Contact wells on a network of wires

(a) A network has the vertices A, B, wires of lengths AB = 1, and one infinite lead at B. A continuous ψ on it has the energy ∫ψ′² − Σgᵢψ(i)², with g = (1/2, 1/2) at the vertices. Enclose the lowest energy E₀.
(b) As in (a), with g = (1/2, 1).
(c) As in (a), with g = (1/2, 2).

Bounds are rounded outwards (lower ones down, upper ones up). Gaps and percentages come from the rounded numbers as printed.

(a) At fixed values v on the wells, the least ∫(ψ′² + κ²ψ²) is κv·Mv. A stretch of length L adds coth κL to M's diagonal at both ends and −1/sinh κL between them, and a half-line adds 1. So E₀ ≥ −κ² exactly when κM − diag g ≥ 0, and as no off-diagonal entry is positive it is enough that κ(Mv)ᵢ ≥ gᵢvᵢ for one positive v. Rational e^κ makes M rational.

κ = ln 3 gives (coth, 1/sinh) = (5/4, 3/4) for L = 1. With v = (1, 1),
  (1/2) ln 3 ≥ 1/2, as (Mv)₁ = 5/4 − 3/4 = 1/2
  (3/2) ln 3 ≥ 1/2, as (Mv)₂ = −3/4 + 9/4 = 3/2
so E₀ ≥ −ln²3 > −1.207.

κ = ln 2 gives (coth, 1/sinh) = (5/3, 4/3) for L = 1. With v = (10, 7),
  (22/3) ln 2 ≥ 5, as (Mv)₁ = 50/3 − 28/3 = 22/3
  (16/3) ln 2 ≥ 7/2, as (Mv)₂ = −40/3 + 56/3 = 16/3
so E₀ ≥ −ln²2 > −0.481.

κ = ln(9/5) gives (coth, 1/sinh) = (53/28, 45/28) for L = 1. Then v = (1, 1) has Mv = (2/7, 9/7), and κv·Mv = (2/7 + 9/7) ln(9/5) < 1/2 + 1/2 = Σgv². So E₀ ≤ −ln²(9/5) < −0.345.

So −0.481 ≤ E₀ ≤ −0.345, a gap of 30% of |E₀|. Numerically (uncertified) E₀ ≈ −0.4591. On the same scale the lower bounds −1.207 and −0.481 miss it by 163% and 4.8%, and the upper by 25%.

(b) κ = ln 3 gives (coth, 1/sinh) = (5/4, 3/4) for L = 1. With v = (1, 1),
  (1/2) ln 3 ≥ 1/2, as (Mv)₁ = 5/4 − 3/4 = 1/2
  (3/2) ln 3 ≥ 1, as (Mv)₂ = −3/4 + 9/4 = 3/2
so E₀ ≥ −ln²3 > −1.2070.

κ = ln(5/2) gives (coth, 1/sinh) = (29/21, 20/21) for L = 1. With v = (4, 3),
  (8/3) ln(5/2) ≥ 2, as (Mv)₁ = 116/21 − 20/7 = 8/3
  (10/3) ln(5/2) ≥ 3, as (Mv)₂ = −80/21 + 50/7 = 10/3
so E₀ ≥ −ln²(5/2) > −0.8396.

κ = ln(7/3) gives (coth, 1/sinh) = (29/20, 21/20) for L = 1. Then v = (4, 3) has Mv = (53/20, 63/20), and κv·Mv = (53/5 + 189/20) ln(7/3) < 8 + 9 = Σgv². So E₀ ≤ −ln²(7/3) < −0.7179.

So −0.8396 ≤ E₀ ≤ −0.7179, a gap of 17% of |E₀|. Numerically (uncertified) E₀ ≈ −0.72411. On the same scale the lower bounds −1.2070 and −0.8396 miss it by 67% and 16%, and the upper by 0.86%.

(c) κ = ln(7/2) gives (coth, 1/sinh) = (53/45, 28/45) for L = 1. With v = (4, 5),
  (8/5) ln(7/2) ≥ 2, as (Mv)₁ = 212/45 − 28/9 = 8/5
  (42/5) ln(7/2) ≥ 10, as (Mv)₂ = −112/45 + 98/9 = 42/5
so E₀ ≥ −ln²(7/2) > −1.570.

κ = ln(10/3) gives (coth, 1/sinh) = (109/91, 60/91) for L = 1. Then v = (3, 4) has Mv = (87/91, 620/91), and κv·Mv = (261/91 + 2480/91) ln(10/3) < 9/2 + 32 = Σgv². So E₀ ≤ −ln²(10/3) < −1.449.

So −1.570 ≤ E₀ ≤ −1.449, a gap of 8.2% of |E₀|. Numerically (uncertified) E₀ ≈ −1.4704. On the same scale the lower bound misses it by 6.8%, and the upper by 1.5%.